Is there a gap in a qutrit chain with the moves 01 ↔ 10 and 02 ↔ 11 ↔ 20?

Each site of an infinite chain has the states |0⟩, |1⟩, |2⟩, and H = Σhᵢ, where hᵢ acts on 2 consecutive sites as P₁ + P₂ + P₃, with orthogonal projectors on
P₁: |01⟩ − 2|10⟩
P₂: |02⟩ + 3|11⟩ + 2|20⟩
P₃: |12⟩
Bound Δ, the infimum of the positive spectrum over all finite defects and domain walls between zero-energy states.

All bounds are rounded outwards (lower ones down, upper ones up). The percentage width comes from the printed bounds, as does the percentage after “at least”, which is rounded down.

The moves conserve the count N(1) + 2N(2). Up to period 3, the repeating patterns on which no term acts are 0 and 2.

Upper bounds. H maps a finite defect in such patterns only to other shapes and positions of it, and any positive level among these is at least Δ (z is the Bloch phase per step, tried at ±1). A search of hundreds of defects for low levels gave these examples:
- …000 1 000… only hops, in steps of 1. On it 5H = 5 − 2z − 2z⁻¹. At z = 1 this is 1/5.
- …222 0 222… and …222 11 222… form a closed class, which travels in steps of 1. On it 14H = [[5+2z+2z⁻¹,6+3z⁻¹], [6+3z,23]]. At z = −1 the lowest level is (12 − √130)/14 ≤ 0.0427319.

On 3 sites, h₁+h₂ splits the strings on which it acts into connected classes:
001 010 100: [[1,−2,0], [−2,5,−2], [0,−2,4]]/5, eigenvalues 0, 3/5, 7/5
002 011 020 101 110 200: [[5,15,10,0,0,0], [15,59,30,−28,0,0], [10,30,25,0,15,10], [0,−28,0,70,−28,0], [0,0,15,−28,101,30], [0,0,10,0,30,20]]/70, characteristic polynomial x²(2450x⁴ − 9800x³ + 12683x² − 5766x + 531), eigenvalues 0 (×2), 0.122, 0.772, 1.23, 1.88
012 021 102 111 120 201 210: [[84,0,−28,0,0,0,0], [0,5,0,15,0,10,0], [−28,0,61,15,10,0,0], [0,15,15,90,30,30,0], [0,0,10,30,90,0,0], [0,10,0,30,0,34,−28], [0,0,0,0,0,−28,56]]/70, characteristic polynomial x(4900x⁶ − 29400x⁵ + 68535x⁴ − 78140x³ + 44547x² − 11214x + 756), eigenvalues 0, 0.102, 0.570, 0.852, 1.15, …
022 112 202 211 220: [[1,3,2,0,0], [3,23,6,0,0], [2,6,5,3,2], [0,0,3,9,6], [0,0,2,6,4]]/14, characteristic polynomial x²(x − 1)(98x² − 196x + 33), eigenvalues 0 (×2), (14 − √130)/14, 1, (14 + √130)/14
121 (and 2 more with this spectrum): 1

Lower bounds. Let εₘ be the least nonzero level of m consecutive terms with open ends. Terms more than 1 apart commute, so their products are ≥ 0, and ‖h‖ ≤ 1. Squaring the block and adding its translates, as Knabe did, then gives Δ ≥ (mεₘ − 1)/(m − 1), which no length below makes positive. More flexibly, a semidefinite program makes Σᵢⱼhᵢhⱼ/(m − |i − j|) − γΣhᵢ/m + Y⊗1 − 1⊗Y ≥ 0 on the block, where Y acts on the excited states of m − 1 terms, within each class of strings that they connect. Over all translates Y cancels and only distant products are missing, so H² ≥ γH and Δ ≥ γ.
m | largest matrix | εₘ ≥ | in the class of | unknowns in Y | γ | seconds
2 | 7 | 0.1019 | 012 | 3 | fails (≈ −0.76) | 0.03
3 | 19 | 0.0758 | 0122 | 43 | fails (≈ −0.023) | 0.04
4 | 51 | 0.0648 | 01222 | 456 | 0.0427318 | 0.3
5 | 141 | 0.0588 | 012222 | – | not run | 0.1

What mattered at m = 4. Each version of that inequality is limited by a worst block state (uncertified), whose products at distance 0, 1, … add up to about the best γ, in units of its energy. With Y = 0 it has 5, 20, 45, 30% of its energy on successive terms, whereas Y forces equal shares.
version | % of its energy in the leading parts of h | products by distance | γ
Y = 0 | P₂: 71, P₃: 25, P₁: 4 | 1.000, −1.248, 0.002, ≈0 | none
no products beyond distance 1 | P₁: 59, P₂: 41 | 1.000, −1.189 | none
full | P₂: 59, P₃: 21, P₁: 20 | 1.0000, −1.0202, 0.0629, ≈0 | 0.0427318

So 0.0427318 ≤ Δ ≤ 0.0427319, a width of under 0.001% of the upper bound. The level ε₅ exceeds Δ by at least 37%.